Choosing moments to bound the energy of a nine-site piece of the triangular lattice in the attractive Hubbard model

The sites, with one orbital each, lie on a triangular grid:

   1           2
 3   4   5   6   7
       8       9

The 12 nearest-neighbour bonds are 3–4–5–6–7, 1–3, 1–4, 2–6, 2–7, 4–8, 5–8, 6–9 and 7–9. The Hamiltonian is H = −Σ tᵢⱼhᵢⱼ + U Σ nᵢ↑nᵢ↓, where hᵢⱼ = Σσ (c†ᵢσ cⱼσ + h.c.) hops along a bond. The hopping tᵢⱼ is −2 on 6–7, and −1 on the other bonds, with U = −4.

E₀ is the lowest energy of this finite lattice model with eight electrons. Which of 10 families of constraints raise a lower bound on it most cheaply?

Bounds are rounded outwards (lower ones down, upper ones up), and in the table of candidates, shares between 1.5% and 2% are rounded down. Unless stated otherwise, gaps and percentages come from the printed numbers.

The one-electron levels are −2.340, −1.530, −1.330, −1, −0.726, 0, 1.016, 2.513 and 3.397, so eight free electrons close a shell below a gap of 0.274, at a total of −12.40. With the interaction, the best determinant found gives E₀ ≤ −21.5282, and a Lanczos vector of spin 0 over 15,876 determinants gives E₀ ≤ −22.7686. Their difference, 1.2404, serves as the correlation energy.

A ground state makes the matrix ⟨A†B⟩ positive semidefinite for A, B in any list of operators, and has ⟨A†(Σnᵢ − 8)⟩ = 0, so the least ⟨H⟩ under these conditions is a lower bound. The first list has 1, cᵢσ, nᵢ, nᵢ↑nᵢ↓, cᵢ↑cᵢ↓, the spins Sᵢ and their adjoints. Averaging over spin rotations and the four permutations of the sites that preserve H leaves 173 unknown moments, and the bound is −28.4000, which up to rounding is the free value plus U for four pairs. No state has the optimal moments found. They make site 4 empty, single and double with probabilities p₀ = 0.390, p₁ = 0.000 and p₂ = 0.610, for which Cauchy–Schwarz limits √(⟨h₁₄⟩² + ⟨h₃₄⟩² + ⟨h₄₅⟩² + ⟨h₄₈⟩²) to √(8p₁)(√p₀ + √p₂) = 0.00, yet they have √(0.957² + 0.957² + 0.668² + 1.229²) = 1.95.

At site 5 the equations of motion are
  [c₅↑, H] = c₄↑ + c₆↑ + c₈↑ − 4n₅↓c₅↑,
  [n₅↓c₅↑, H] = −4n₅↓c₅↑ + (n₅↓c₄↑ − S⁻₅c₄↓ + c†₄↓c₅↑c₅↓) + (n₅↓c₆↑ − S⁻₅c₆↓ + c†₆↓c₅↑c₅↓) + (n₅↓c₈↑ − S⁻₅c₈↓ + c†₈↓c₅↑c₅↓).
They suggest some of these 10 candidates, each taken together with adjoints, spin-rotated images and i ↔ j:
- Hubbard operators: nᵢ↓cᵢ↑ on the 9 sites
- bond hops: c†ᵢσ cⱼσ′ on the 12 bonds
- bond pairs: cᵢσ cⱼσ′ on the 12 bonds
- charge-dressed electrons: nᵢcⱼ↑ on the 12 bonds
- pair-dressed holes: c†ⱼ↓cᵢ↑cᵢ↓ on the 12 bonds
- exchange operators: Sᵢ·Sⱼ on the 12 bonds
- distant charge dressings: nᵢcₖ↑ on the 10 pairs i, k two bonds apart
- three-site operators: the spin-½ parts of c†cc, one factor per site, on the 15 connected triples
- two-site density matrices: ρ ⪰ 0 on the 12 bonds
- stationarity conditions: ⟨[H, A†B]⟩ = 0, true of any eigenstate, for A and B of the form cᵢ↑ or nᵢ↓cᵢ↑

Each round tries every candidate left. The table gives the share of the remaining gap that it closes, and in brackets the moments that it adds. Of those that close at least 2% and a third of the round's largest share, the best per added moment is kept. A row ends when its family is kept, and too large means over 3500 moments. Nothing tried in round 6 reaches 2%, so we stop there. Figures for sets whose bounds aren't printed use unrounded values.

candidate | round 1 | round 2 | round 3 | round 4 | round 5 | round 6
Hubbard operators | 83% (67) | 76% (41)
bond hops | 84% (277) | 74% (260) | 30% (260) | 11% (222) | 0.3% (206) | 0.3% (172)
bond pairs | 0% (139) | 16% (122) | 3% (122) | 0% (106) | 1% (84) | <0.1% (84)
charge-dressed electrons | 0% (243) | 14% (217) | 57% (294)
pair-dressed holes | 0% (226) | 24% (209) | 29% (301) | 56% (460)
exchange operators | 0% (130) | 1% (130) | <0.1% (130) | 0% (130) | 0% (130) | 0% (130)
distant charge dressings | 0% (171) | 5% (171) | 6% (220) | 25% (301) | 25% (429)
three-site operators | 6% (1395) | 26% (1395) | 19% (1686) | 46% (2194) | 53% (2452) | too large
two-site density matrices | 45% (26)
stationarity conditions | 0% (86) | 6% (78) | 2% (62) | 1.7% (62) | 1.6% (62) | 1% (62)

round | added | moments | largest block | seconds for the kept set | E₀ ≥ | gap/correlation energy
1 | two-site density matrices | 199 | 14 | 0.1 | −25.8659 | 250%
2 | Hubbard operators | 240 | 14 | 0.1 | −23.5245 | 61%
3 | charge-dressed electrons | 534 | 31 | 0.2 | −23.0905 | 26%
4 | pair-dressed holes | 994 | 48 | 0.7 | −22.9113 | 12%
5 | distant charge dressings | 1423 | 60 | 2.1 | −22.8750 | 8.6%

The pair-dressed holes work together with the two-site density matrices: they raise the bound by under 0.001 in round 1, but by 0.736 in round 2. Once the Hubbard operators are in, the gain from bond hops falls from 2.303 to 0.228. Leaving one family out of the final set multiplies its gap by 1.00 (two-site density matrices), 16 (Hubbard operators), 4.5 (charge-dressed electrons), 2.3 (pair-dressed holes) and 1.34 (distant charge dressings).

Here are some uncertified moments of the optima found, beside the symmetry-averaged trial state's.

moment | round 1 | round 2 | round 5 | trial state
⟨n₁⟩ | 0.834 | 0.928 | 0.962 | 1.086
⟨n₂⟩ | 0.684 | 0.647 | 0.609 | 0.636
⟨n₄⟩ | 1.213 | 1.177 | 1.288 | 1.345
⟨n₅⟩ | 0.792 | 0.669 | 0.585 | 0.397
⟨n₆⟩ | 1.044 | 1.109 | 1.178 | 1.222
⟨n₁↑n₁↓⟩ | 0.355 | 0.386 | 0.392 | 0.441
⟨n₂↑n₂↓⟩ | 0.291 | 0.273 | 0.232 | 0.239
⟨n₄↑n₄↓⟩ | 0.526 | 0.480 | 0.520 | 0.545
⟨n₅↑n₅↓⟩ | 0.347 | 0.250 | 0.206 | 0.124
⟨n₆↑n₆↓⟩ | 0.447 | 0.411 | 0.432 | 0.449
⟨h₁₃⟩ | −0.904 | −0.972 | −0.990 | −1.157
⟨h₁₄⟩ | −0.958 | −0.798 | −0.810 | −0.855
⟨h₂₆⟩ | −0.658 | −0.568 | −0.593 | −0.640
⟨h₂₇⟩ | −1.026 | −0.745 | −0.736 | −0.765
⟨h₄₅⟩ | −0.850 | −0.659 | −0.677 | −0.625

The mean occupations per one-electron orbital, each rounded on its own, are:

level | round 1 | round 2 | round 5 | trial state
−2.340 | 1.977 | 1.905 | 1.894 | 1.872
−1.530 | 1.998 | 1.722 | 1.777 | 1.796
−1.330 | 1.963 | 1.559 | 1.577 | 1.566
−1.000 | 1.286 | 1.414 | 1.457 | 1.665
−0.726 | 0.771 | 0.754 | 0.660 | 0.457
0.000 | 0.000 | 0.356 | 0.269 | 0.272
1.016 | 0.004 | 0.186 | 0.179 | 0.173
2.513 | 0.001 | 0.068 | 0.115 | 0.125
3.397 | 0.002 | 0.036 | 0.072 | 0.073

With the multipliers checked in interval arithmetic, the families kept give −22.8750 ≤ E₀ ≤ −22.7686. For other values of U, here is the bracket with the first list and Hubbard operators, and the share of it that one more family closes. Families that would need 1800 moments or more in the original model are left out.

U | −8 | −2 | 1 | 2 | 4 | 8 | 16
E₀ ≤ | −36.232 | −17.056 | −10.552 | −9.280 | −7.502 | −5.706 | −4.451
E₀ ≥ | −37.440 | −17.539 | −10.943 | −9.979 | −8.831 | −7.797 | −7.042
bond hops | 23% | 37% | 39% | 41% | 36% | 29% | 19%
bond pairs | 0% | 0% | 5% | 2% | 0.2% | <0.1% | 0%
charge-dressed electrons | 66% | 66% | 34% | 31% | 30% | 35% | 48%
pair-dressed holes | 37% | 32% | 16% | 10% | 4% | 4% | 2%
exchange operators | 0% | 0% | 0% | 0% | 0% | 0% | 0%
distant charge dressings | 5% | 8% | 9% | 4% | 2% | 3% | 6%
two-site density matrices | 19% | 22% | 23% | 24% | 32% | 46% | 64%
stationarity conditions | 1% | 0.2% | 0.1% | 0.1% | 1% | 3% | 2%